A massless particle in an algebraic well in two dimensions: local-energy bounds for a nonlocal operator

In the continuum in two dimensions (ħ = c = 1), H = |p| + V(r), where |p| = √(−∇²) and V = −4/(1 + r⁴). Bound the lowest level E for m = 0 and |m| = 1. Gaps are relative to the binding energy.

Bounds are rounded outwards (lower ones down, upper ones up). Gaps come from the printed numbers.

Dividing out r^|m| turns each sector into the radial problem in D = 2 + 2|m| dimensions. The kernel of |p| is negative off the diagonal, so Barta's inequality survives: E ≥ inf L, with L = V + (|p|ψ)/ψ, for any positive ψ. Take ψ = z^h Q(z), with z = a²/(a² + r²), h = (D + 1)/2 and a polynomial Q. Since z^h is the Poisson kernel, |p| acts on it by a derivative in a, and further derivatives give |p|z^(h+j) = z^h Tⱼ(z)/a, with T₀ = 2hz − 1 and Tⱼ₊₁ = Tⱼ + [Tⱼ/2 − (1 − z)(hTⱼ + zTⱼ′)]/(h + j). For each number of terms, a is chosen anew and linear programs choose Q, which is rounded to integers, and interval arithmetic proves each infimum. The tables show L at a few radii, the Ritz upper bound from the same functions, and the gap between the two bounds.

For m = 0, D = 2, and the recursion starts with T₀ = −1 + 3z, T₁ = −1/3 − 2z + 5z², T₂ = −1/5 − 3z/5 − 3z² + 7z³ and T₃ = −1/7 − 12z/35 − 6z²/7 − 4z³ + 9z⁴.
- a = 1 and Q = 1 give L = V + (−1 + 3z) ≥ −2.37, tightest at r ≈ 0.52. This ψ has ⟨|p|⟩ = 1 and ⟨V⟩ ≈ −2.8584.
- a = 0.6 and Q = 12 − 7z give L = V + (−145 + 750z − 525z²)/(9Q) ≥ −2.27, tightest at r ≈ 0.66.
- a = 0.8 and Q = 10 + 39z − 30z² give L = V + (−85 − 150z + 1425z² − 1050z³)/(4Q) ≥ −2.16, tightest at r ≈ 0 and 0.67.
- a = 1.2 and Q = 28 − 127z + 277z² − 142z³ give L = V + (−2182 + 23151z − 141150z² + 263235z³ − 134190z⁴)/(126Q) ≥ −2.052, tightest at r ≈ 0.59 and 1.4.
- a = 0.8 and Q = 88 − 350z + 2310z² − 4276z³ + 3241z⁴ − 899z⁵ give L ≥ −2.0142, tightest at r ≈ 0.35 and 0.72.
terms | L(0.1) | L(0.3) | L(0.6) | L(1.2) | L(3) | lower | upper | gap | lower bound's time
1 | −2.03 | −2.22 | −2.34 | −1.07 | −0.75 | −2.37 | −1.858 | 25% | 7 ms
2 | −2.12 | −1.90 | −2.25 | −1.47 | −1.16 | −2.27 | −1.979 | 14% | 0.1 s
3 | −2.10 | −1.94 | −2.14 | −1.65 | −1.83 | −2.16 | −2.004 | 7.8% | 0.1 s
4 | −2.037 | −2.011 | −2.051 | −1.984 | −0.581 | −2.052 | −2.0043 | 2.4% | 0.2 s
6 | −2.0055 | −2.0126 | −2.0093 | −1.9904 | −1.603 | −2.0142 | −2.00575 | 0.42% | 0.3 s
With up to eight terms Ritz reaches −2.00578, which leaves a gap of 0.42% of the binding energy, itself about 2.01.

For |m| = 1, D = 4, and the recursion starts with T₀ = −1 + 5z, T₁ = −1/5 − 2z + 7z², T₂ = −3/35 − 3z/7 − 3z² + 9z³ and T₃ = −1/21 − 4z/21 − 2z²/3 − 4z³ + 11z⁴.
- a = 1 and Q = 1 give L = V + (−1 + 5z) ≥ −1, tightest at r = ∞. This ψ has ⟨|p|⟩ = 2 and ⟨V⟩ ≈ −2.5752.
- a = 1 and Q = 3 − z give L = V + (−14 + 85z − 35z²)/(5Q) ≥ −0.94, tightest at r ≈ 0.59 and ∞.
- a = 1.5 and Q = 5 − 17z + 23z² give L = V + (−50 + 688z − 2632z² + 2898z³)/(21Q) ≥ −0.72, tightest at r ≈ 0.68.
- a = 1.2 and Q = 25 − 103z + 227z² − 121z³ give L = V + (−1900 + 26960z − 138740z² + 265335z³ − 139755z⁴)/(126Q) ≥ −0.649, tightest at r ≈ 0.68 and 1.5.
- a = 1.5 and Q = 21 − 171z + 802z² − 1761z³ + 1922z⁴ − 759z⁵ give L ≥ −0.627, tightest at r ≈ 0.71, 1.3 and 2.6.
terms | L(0.15) | L(0.4) | L(0.8) | L(2) | L(4) | lower | upper | gap | lower bound's time
1 | −0.108 | −0.590 | −0.789 | −0.235 | −0.721 | −1 | −0.5752 | 70% | 6 ms
2 | −0.471 | −0.788 | −0.761 | −0.121 | −0.636 | −0.94 | −0.5905 | 58% | 0.1 s
3 | −0.159 | −0.493 | −0.686 | −0.446 | −0.012 | −0.72 | −0.6031 | 19% | 0.1 s
4 | −0.596 | −0.573 | −0.633 | −0.409 | −0.226 | −0.649 | −0.6056 | 7.1% | 0.2 s
6 | −0.594 | −0.571 | −0.621 | −0.565 | −0.335 | −0.627 | −0.6060 | 3.5% | 0.3 s
With up to eight terms Ritz reaches −0.6061, which leaves a gap of 3.4% of the binding energy, itself about 0.607.

The step from m = 0 to |m| = 1 is between 1.378 and 1.409.